Is the ground state in a magnetic field rotationally symmetric?

(a) A particle in the plane has H = −∇² − BL + B²r²/4 + v, with L its angular momentum, B = 1 and v = r² − 2r. Let E(m) be its lowest energy with L = m. Without a field the ground state has m = 0. Prove or refute that it still has.
(b) As in (a), with B = 6.
(c) As in (a), with B = 10.

Bounds are rounded outwards (lower ones down, upper ones up). Differences and percentages come from the rounded numbers as printed.

(a) For ψ = rᵐe^(imθ)f(r) with m ≥ 0, f is a radial function in 2m + 2 dimensions with V = v + B²r²/4 − mB, and E(−m) = E(m) + 2mB.

For m = 0, V = 5r²/4 − 2r. The state ψ = e^(−a²r²/2) has ⟨rⁿ⁺²⟩/⟨rⁿ⟩ = (n + 2)/(2a²) and ⟨r⟩ = √π/(2a), and kinetic energy a². So ⟨H⟩ = a² + 5/(4a²) − √π/a, which has a minimum near a = 0.842, and a = 4/5 gives E(0) ≤ 16/25 + 125/64 − 5√π/4 < 0.38.

For m = 1, V = 5r²/4 − 2r − 1. For real W(r), integrating ‖f′ + Wf‖² by parts gives H = A†A + U, with A = d/dr + W and U = V + div W − W², where div W = W′ + 3W/r (it is enough to treat f that vanish near r = 0). As A†A ≥ 0, E(1) ≥ inf U, and a number lies under U if the difference can be written with no negative term. With W = ar, U = (5/4 − a²)r² − 2r + 4a − 1, and inf U is largest near a = 0.789. For W = 3r/4,
  div W = 3 and W² = 9r²/16
  U = 11r²/16 − 2r + 2
  U − 6/11 = 11r²/16 − 2r + 16/11 = (11/16)(r − 16/11)² ≥ 0
so E(1) ≥ 6/11 > 0.54.

With the same W, each further unit of m adds 2W/r − B = 1/2 to U. So the bound holds for every m ≥ 1, and the claim is true here.

Uncertified, the levels for m = 0 to 2 are 0.353, 0.745 and 1.352. The proved E(1) − E(0) ≥ 0.54 − 0.38 = 0.16 is 41% of the numerical difference.

(b) For m = 2, V = 10r² − 2r − 12. The state f = e^(−a²r²/2) has ⟨rⁿ⁺²⟩/⟨rⁿ⟩ = (n + 6)/(2a²) and ⟨r⟩ = 15√π/(16a), and kinetic energy 3a². So ⟨H⟩ = 3a² + 30/a² − 15√π/(8a) − 12, which has a minimum near a = 1.73, and a = 7/4 gives E(2) ≤ 147/16 + 480/49 − 15√π/14 − 12 < 5.085.

For m = 0, V = 10r² − 2r. For real W(r), integrating ‖ψ′ + Wψ‖² by parts gives H = A†A + U, with A = d/dr + W and U = V + div W − W², where div W = W′ + W/r (it is enough to treat ψ that vanish near r = 0). As A†A ≥ 0, E(0) ≥ inf U, and a number lies under U if the difference can be written with no negative term. With W = ar, U = (10 − a²)r² − 2r + 2a, and inf U is largest near a = 2.88. For W = 17r/6,
  div W = 17/3 and W² = 289r²/36
  U = 71r²/36 − 2r + 17/3
  U − 1099/213 = 71r²/36 − 2r + 36/71 = (71/36)(r − 36/71)² ≥ 0
so E(0) ≥ 1099/213 > 5.159.

So the claim is false. Uncertified, the levels for m = 0 to 4 are 5.3065, 5.1307, 5.0808, 5.0935 and 5.1454. The proved E(0) − E(2) ≥ 5.159 − 5.085 = 0.074 is 33% of the numerical difference.

(c) For m = 4, V = 26r² − 2r − 40. The state f = e^(−a²r²/2) has ⟨rⁿ⁺²⟩/⟨rⁿ⟩ = (n + 10)/(2a²) and ⟨r⟩ = 315√π/(256a), and kinetic energy 5a². So ⟨H⟩ = 5a² + 130/a² − 315√π/(128a) − 40, which has a minimum near a = 2.24, and a = 9/4 gives E(4) ≤ 405/16 + 2080/81 − 35√π/32 − 40 < 9.06.

For m = 0, V = 26r² − 2r. With W = ar, U = (26 − a²)r² − 2r + 2a, and inf U is largest near a = 4.88. For W = 24r/5,
  div W = 48/5 and W² = 576r²/25
  U = 74r²/25 − 2r + 48/5
  U − 37/4 = 74r²/25 − 2r + 7/20 = (74/25)(r − 25/74)² + 9/740 ≥ 0
so E(0) ≥ 37/4 = 9.25.

So the claim is false. Uncertified, the levels for m = 0 to 5 are 9.405, 9.210, 9.113, 9.066, 9.049 and 9.054. The proved E(0) − E(4) ≥ 9.25 − 9.06 = 0.19 is 53% of the numerical difference.